Three lower bounds compared for a linear rotor in an axial field

(a) A linear rotor has H = L² + V with V = −cos θ, in units of its rotational constant. E₀ is its lowest energy. Bound E₀ by a solvable potential, by a factorization and by Temple's inequality.
(b) As in (a), with V = −2 cos θ.

Bounds are rounded outwards (lower ones down, upper ones up), and energy variances are rounded up. Gaps, percentages and ratios of misses come from the rounded numbers as printed.

(a) The ground state has no node, so work among functions of θ alone. Here ∇²ψ = ψ″ + ψ′ cot θ, with weight sin θ. With c = cos θ ∈ [−1, 1], V = −c.

Without V, level n is n(n + 1). Since
  V + 1 = 1 − c ≥ 0
min–max gives E₀ ≥ −1.

For real W(θ), integrating ‖ψ′ + Wψ‖² by parts gives H = A†A + U, with A = d/dθ + W and U = V + div W − W², where div W = W′ + W cot θ. As A†A ≥ 0, E₀ ≥ inf U, and a number lies under U if the difference can be written with no negative term. With W = a sin θ, U = a²c² + (2a − 1)c − a², and inf U is largest near a = 0.431. For W = (5/12) sin θ,
  div W = 5c/6 and W² = 25/144 − 25c²/144
  U = 25c²/144 − c/6 − 25/144
  U + 31/144 = 25c²/144 − c/6 + 1/24 = (1/6)(c − 1/2)² + c²/144 ≥ 0
so E₀ ≥ −31/144 > −0.215278.

Let E₁ be the next level in this sector. Without V, level n is n(n + 1). Since
  V + 1 = 1 − c ≥ 0
min–max gives E₁ ≥ 2 − 1 = 1. If E₁ ≥ ρ, then (H − E₀)(H − ρ) ≥ 0, so a state of mean energy η < ρ and variance σ² gives Temple's bounds η − σ²/(ρ − η) ≤ E₀ ≤ η.

For ψ = 1 + 19c/40 + 3c²/40, Hψ = −3c³/40 − c²/40 − c/20 − 3/20. Averaging over the normalized measure, ⟨cⁿ⁺²⟩/⟨cⁿ⟩ = (n + 1)/(n + 3) and odd moments vanish, so ⟨c²⟩ = 1/3, ⟨c⁴⟩ = 1/5 and ⟨c⁶⟩ = 1/7. Then
  ‖ψ‖² = ⟨9c⁴/1600 + 57c³/800 + 601c²/1600 + 19c/20 + 1⟩ = 9/8000 + 601/4800 + 1 = 3379/3000
  (ψ, Hψ) = ⟨−9c⁵/1600 − 3c⁴/80 − 29c³/320 − 3c²/50 − 97c/800 − 3/20⟩ = −3/400 − 1/50 − 3/20 = −71/400
  ‖Hψ‖² = ⟨9c⁶/1600 + 3c⁵/800 + 13c⁴/1600 + c³/40 + c²/100 + 3c/200 + 9/400⟩ = 9/11200 + 13/8000 + 1/300 + 9/400 = 1187/42000
so η = (−71/400)/(3379/3000) = −1065/6758 and σ² = (1187/42000)/(3379/3000) − (1065/6758)² < 0.000258. Thus E₀ ≥ −1065/6758 − 0.000258/(1 + 1065/6758) > −0.157814.

So −0.157814 ≤ E₀ ≤ −0.157591, a gap of 0.026% of the zero-point energy (0.842). Numerically (uncertified) E₀ ≈ −0.1576635. On the same scale the lower bounds −1.000000, −0.215278 and −0.157814 miss it by 100%, 6.8% and 0.018%, and the upper by 0.0086%. Here Temple's inequality comes 0.0576145/0.0001505 ≈ 383 times closer than the factorization.

(b) With c = cos θ ∈ [−1, 1], V = −2c.

Without V, level n is n(n + 1). Since
  V + 2 = 2 − 2c = 2(1 − c) ≥ 0
min–max gives E₀ ≥ −2.

With W = (bc + a) sin θ, U = b²c⁴ + 2abc³ + (a² − b² + 3b)c² + (−2ab + 2a − 2)c − a² − b, and inf U is largest near a = 0.843 and b = −0.135. For W = (17/20 − 23c/160) sin θ,
  div W = −69c²/160 + 17c/10 + 23/160 and W² = −529c⁴/25600 + 391c³/1600 − 17967c²/25600 − 391c/1600 + 289/400
  U = 529c⁴/25600 − 391c³/1600 + 6927c²/25600 − 89c/1600 − 463/800
  U + 47/80 = (1 − c)[(225/3584)(c − 28/75)² + c²(28839/179200 − 529c/25600)] ≥ 0
so E₀ ≥ −47/80 = −0.5875.

Without V, level n is n(n + 1). Since
  V + 2 = 2 − 2c = 2(1 − c) ≥ 0
min–max gives E₁ ≥ 2 − 2 = 0.

For ψ = 1 + 9c/10 + 3c²/10, (H + 1)ψ = −3c³/5 + 3c²/10 + 7c/10 + 2/5. Averaging over the normalized measure, ⟨cⁿ⁺²⟩/⟨cⁿ⟩ = (n + 1)/(n + 3) and odd moments vanish, so ⟨c²⟩ = 1/3, ⟨c⁴⟩ = 1/5 and ⟨c⁶⟩ = 1/7. Then
  ‖ψ‖² = ⟨9c⁴/100 + 27c³/50 + 141c²/100 + 9c/5 + 1⟩ = 9/500 + 47/100 + 1 = 186/125
  (ψ, (H + 1)ψ) = ⟨−9c⁵/50 − 9c⁴/20 − 3c³/25 + 21c²/20 + 53c/50 + 2/5⟩ = −9/100 + 7/20 + 2/5 = 33/50
  ‖(H + 1)ψ‖² = ⟨9c⁶/25 − 9c⁵/25 − 3c⁴/4 − 3c³/50 + 73c²/100 + 14c/25 + 4/25⟩ = 9/175 − 3/20 + 73/300 + 4/25 = 32/105
so η = −1 + (33/50)/(186/125) = −69/124 and σ² = (32/105)/(186/125) − (55/124)² < 0.00808. Thus E₀ ≥ −69/124 − 0.00808/(69/124) > −0.5710.

So −0.5710 ≤ E₀ ≤ −0.5564, a gap of 1.0% of the zero-point energy (1.44). Numerically (uncertified) E₀ ≈ −0.55729. On the same scale the lower bounds −2.0000, −0.5875 and −0.5710 miss it by 100%, 2.1% and 0.95%, and the upper by 0.062%. Here Temple's inequality comes 0.03021/0.01371 ≈ 2.2 times closer than the factorization.